The 0–0 Franck–Condon factor for ⁸⁰Se₂ → ⁸⁰Se₂⁺

In the photoionization of ⁸⁰Se₂, each electronic state has a vibrational Hamiltonian H = −B d²/dρ² + V on ρ = r/rₑ > 0, where r is the bond length and z = 1 − 1/ρ. In cm⁻¹, for the reduced mass 39.958 u, without rotation or electron spin:

⁸⁰Se₂ (³Σ⁻): rₑ = 2.189 Å, B = 0.08804, V = 424200z² − 539000z³ − 502000z⁴ − 729000z⁵ + 30000000z⁶, fitted to CCSD(T)/def2-TZVPP energies from 1.99 to 2.47 Å.
⁸⁰Se₂⁺ (²Π): rₑ = 2.127 Å, B = 0.09325, V = 472000z² − 653000z³ − 849000z⁴ + 215000z⁵ + 47000000z⁶, fitted to CCSD(T)/def2-TZVPP energies from 1.92 to 2.38 Å.

Outside those ranges each V is only made to keep a single well. These rounded numbers define the problem. Use energy bounds to enclose q, the squared overlap in r of the two exact ground states. All claims are about this model, not about experiment.

Bounds, including any figure marked "at least", are rounded outwards (lower ones down, upper ones up), with Eckart's ε − L and α rounded up, and β − L down. Percentages, ratios and ⟨V⟩ (as ε less the kinetic energy) come from the printed numbers, but ε − L for several functions does not.

If a trial state has energy ε, and L ≤ E₀ and ε < β ≤ E₁, then Eckart's inequality limits its angle α from the ground state: sin²α ≤ (ε − L)/(β − L), in radians. A better L is Temple's, ε − σ²/(β − ε), where σ² is the energy variance. Kratzer's potential D(z − η)² supplies a first L, and β, through its levels D(1 − η)²(1 − g/n²), with g = D/B and n = v + ½ + √(g + ¼).

For ⁸⁰Se₂, V ≥ 337700z² (g = 3835800) gives L = 172.3, and V ≥ 337000z² gives β = 516.1. The state ρ^2191.95 exp(−2190ρ) has kinetic energy 0.08804·2190²/4382.9 = 96.3400 and ⟨V⟩ ≈ 96.6596, so ε ≤ 192.9996. Then sin²α ≤ 20.7/343.8, and α ≤ 0.248. Its energy variance is 20.85, so Temple's bound is L = 192.9349, which gives sin²α ≤ 0.0647/323.1 and α ≤ 0.0142. On a grid, uncertified, α = 0.0040.

For ⁸⁰Se₂⁺, V ≥ 377600(z − 0.0002)² − 0.08 (g = 4049300) gives L = 187.4, and V ≥ 379000(z − 0.0005)² − 1 gives β = 561.8. The state ρ^2246.04 exp(−2244ρ) has kinetic energy 0.09325·2244²/4491.08 = 104.5547 and ⟨V⟩ ≈ 104.9105, so ε ≤ 209.4652. Then sin²α ≤ 22.1/374.4, and α ≤ 0.246. Its energy variance is 28.18, so Temple's bound is L = 209.3851, which gives sin²α ≤ 0.0801/352.4 and α ≤ 0.0151. On a grid, uncertified, α = 0.0042.

In r the trial states decay as exp(−1000.45683r) and exp(−1055.00705r), and peak at 2.1909 and 2.1289 Å. With I(n, k) = Γ(n)/kⁿ their overlap is

I(4438.99, 2055.46388)/√(I(4384.9, 2000.91366)·I(4493.08, 2110.0141)) ≈ 0.63283 ≈ cos 0.88559.

Angles between states obey the triangle inequality, so with Temple's bounds the exact states are 0.88559 ± 0.0293 apart, and 0.371 ≤ q ≤ 0.430. The table's later rows mix in neighbouring powers of ρ, equally on both sides, and θ is the angle between the two trial states.

functions | L from | ε − L of ⁸⁰Se₂ | α of ⁸⁰Se₂ | ε − L of ⁸⁰Se₂⁺ | α of ⁸⁰Se₂⁺ | θ | q | width/0.400757 | time
1 | Kratzer | 20.7 | 0.248 | 22.1 | 0.246 | 0.8856 | [0.03, 0.86] | 207% | –
1 | Temple | 0.0647 | 0.0142 | 0.0801 | 0.0151 | 0.88559 | [0.371, 0.430] | 15% | 6 ms
3 | Temple | 0.0643 | 0.0142 | 0.0798 | 0.0151 | 0.88582 | [0.371, 0.430] | 15% | 8 ms
5 | Temple | 1.55×10⁻⁵ | 0.000220 | 2.12×10⁻⁵ | 0.000246 | 0.8853136 | [0.40029, 0.40121] | 0.23% | 10 ms
7 | Temple | 2.55×10⁻⁷ | 2.81×10⁻⁵ | 5.35×10⁻⁷ | 3.90×10⁻⁵ | 0.88531154 | [0.40068, 0.40082] | 0.035% | 20 ms
9 | Temple | 3.03×10⁻⁹ | 3.07×10⁻⁶ | 4.11×10⁻⁹ | 3.42×10⁻⁶ | 0.885311426 | [0.400743, 0.400757] | 0.0035% | 30 ms

Three functions gain almost nothing over one. From 1 to 9 functions the sum of Temple's two gaps shrinks 2.0×10⁷-fold, but that of the angles, which go as their square roots, only 4500-fold. In the last row ⁸⁰Se₂⁺ contributes 53% of the total. Harmonic states exp(−a(r − rₑ)²/2), with a₁ = 458.093 and a₂ = 497.292 Å⁻² and centres 0.062 Å apart, would give q = [2√(a₁a₂)/(a₁ + a₂)]·exp(−0.062²a₁a₂/(a₁ + a₂)) ≈ 0.39955, too low by at least 0.0011. In the Franck–Condon approximation, at least 59.9% of the transitions leave ⁸⁰Se₂⁺ vibrationally excited. The nine functions put the zero-point energies in [192.98153, 192.98154] and [209.44268, 209.44269], so it changes by an amount in [16.46114, 16.46116] cm⁻¹.

Gaps and ratios use the printed bounds unless stated. Intermediate decimals and uncertified values are each rounded from full precision.